Weighted Anderson clusters for the spin-(1, ½, 5/2) Heisenberg trimerized chain

Each cell n ∈ ℤ has spins aₙ, bₙ and cₙ of lengths 1, ½ and 5/2 (ħ = 1), and

H = Σₙ [aₙ·bₙ + bₙ·cₙ + 1.5 cₙ·aₙ₊₁].

Bound the ground-state energy per cell, e, by sharing each coupling among its copies in a finite cluster, equally and then optimally.

Gaps and percentage ranges come from the printed, rounded bounds, and the ranges are rounded outwards (lower ends down, upper ends up).

If the translates of K add up to H, then e is at least K's lowest level. All bounds are verified and rounded outwards. On the consecutive sites c₁, a₂, b₂, c₂ (written c₁…c₂), equal shares give

K = a₂·b₂ + b₂·c₂ + (3/2) c₁·a₂.

For total spin ½, with c₁ + a₂ and c₁ + a₂ + b₂ of lengths (3/2, 2), (5/2, 2), (5/2, 3) or (7/2, 3), the matrix is [[−73/10, √14/5, 0, 0], [√14/5, −8/15, √35/12, 0], [0, √35/12, −127/42, 2√5/7], [0, 0, 2√5/7, 61/14]]. The lowest sectors of K begin at −7.3824 for total spin ½ (4 multiplets), −7.301 for 3/2 (6), −7.154 for 5/2 (6) and −6.914 for 7/2 (6). So e ≥ −7.383.

On b₁…c₂, equal shares give

K = a₂·b₂ + (1/2) (b₁·c₁ + b₂·c₂) + (3/2) c₁·a₂.

The lowest sectors of K begin at −7.3685 for total spin 1 (10 multiplets), −7.250 for 2 (12), −7.032 for 3 (12) and −6.058 for 4 (11). So e ≥ −7.369.

The lowest multiplet has ⟨b₁·c₁⟩ = −1.74 and ⟨b₂·c₂⟩ = −1.68. To first order, moving part of a positive coupling to a copy with a higher mean raises the level. Optimizing and rounding gives

K = a₂·b₂ + 0.1 b₁·c₁ + 0.9 b₂·c₂ + 1.5 c₁·a₂.

The lowest sectors of K begin at −7.103 for total spin 0, −7.3523 for 1, −7.226 for 2 and −7.009 for 3. So e ≥ −7.353.

Matrix-product states of bond dimension χ give e ≤ −6.927 (χ = 2), −7.267 (χ = 4), −7.277 (χ = 8), −7.282 (χ = 16) and −7.283 (χ = 32 to 48). For 7 of the 14 clusters tried, picked by their results, the table has the lower bound with equal shares, that level's total spin, and the bound with optimized shares. A gap is the distance to −7.283 as a fraction of |e| ≈ 7.283.

cluster | spins | states | equal shares | total spin | gap | optimized | gap | time
c₁…c₂ | 4 | 216 | −7.383 | ½ | 1.4% | −7.383 | 1.4% | 0.02 s
a₁…b₂ | 5 | 216 | −7.354 | 5/2 | 0.97% | −7.353 | 0.96% | 0.03 s
c₁…b₃ | 6 | 1296 | −7.374 | 0 | 1.2% | −7.353 | 0.96% | 0.07 s
b₁…b₃ | 7 | 2592 | −7.372 | ½ | 1.2% | −7.334 | 0.70% | 0.1 s
a₁…a₃ | 7 | 3888 | −7.383 | 1 | 1.4% | −7.330 | 0.65% | 0.2 s
c₁…c₃ | 7 | 7776 | −7.310 | 5/2 | 0.37% | −7.309 | 0.36% | 0.2 s
c₁…a₄ | 8 | 23328 | −7.321 | 3/2 | 0.52% | −7.303 | 0.27% | 0.9 s

So −7.303 ≤ e ≤ −7.283. The lower bound comes from the row c₁…a₄, whose shares are listed below. The cluster b₁…b₃, which cuts a₁·b₁ on the left and b₃·c₃ on the right, leaves an optimized gap of 0.051, which is 2.0 times the 0.026 of c₁…c₃, which cuts b₁·c₁ on the left and c₃·a₄ on the right. On a₁…a₃ optimizing gains 0.053. With the rest kept equal, reweighting aₙ·bₙ and bₙ·cₙ alone recovers 46% of the unrounded gain; cₙ·aₙ₊₁ alone, 29% (separate gains need not add up).

On c₁…a₄, the rounded shares below, listed from left to right, prove e ≥ −7.303. At the optimum, some state of the lowest level gives all copies of a term one mean. The means are uncertified.

term | copies' means at equal shares | new shares | common mean at the optimum | trial state
aₙ·bₙ | −0.45, −0.44 | 0.47, 0.53 | −0.408 | −0.389
bₙ·cₙ | −1.68, −1.69 | 0.56, 0.44 | −1.699 | −1.698
cₙ·aₙ₊₁ | −3.45, −3.44, −3.50 | 0.55, 0.89, 0.06 | −3.464 | −3.464

The classical energy is −5.5, so fluctuations deepen it by 32.4 to 32.8%. Linear spin-wave theory gives −7.1840, above [−7.303, −7.283].

With coupling J on cₙ·aₙ₊₁, the cluster b₁…c₂ has these rounded best shares. The upper bounds use χ ≤ 16.

J | equal-share bound | shares of bₙ·cₙ | e ≥ | e ≤
0.375 | −3.547 | 0.1, 0.9 | −3.489 | −3.427
0.75 | −4.801 | 0.1, 0.9 | −4.765 | −4.697
2.25 | −9.966 | 0.1, 0.9 | −9.958 | −9.886
3 | −12.575 | 0.2, 0.8 | −12.56901 | −12.499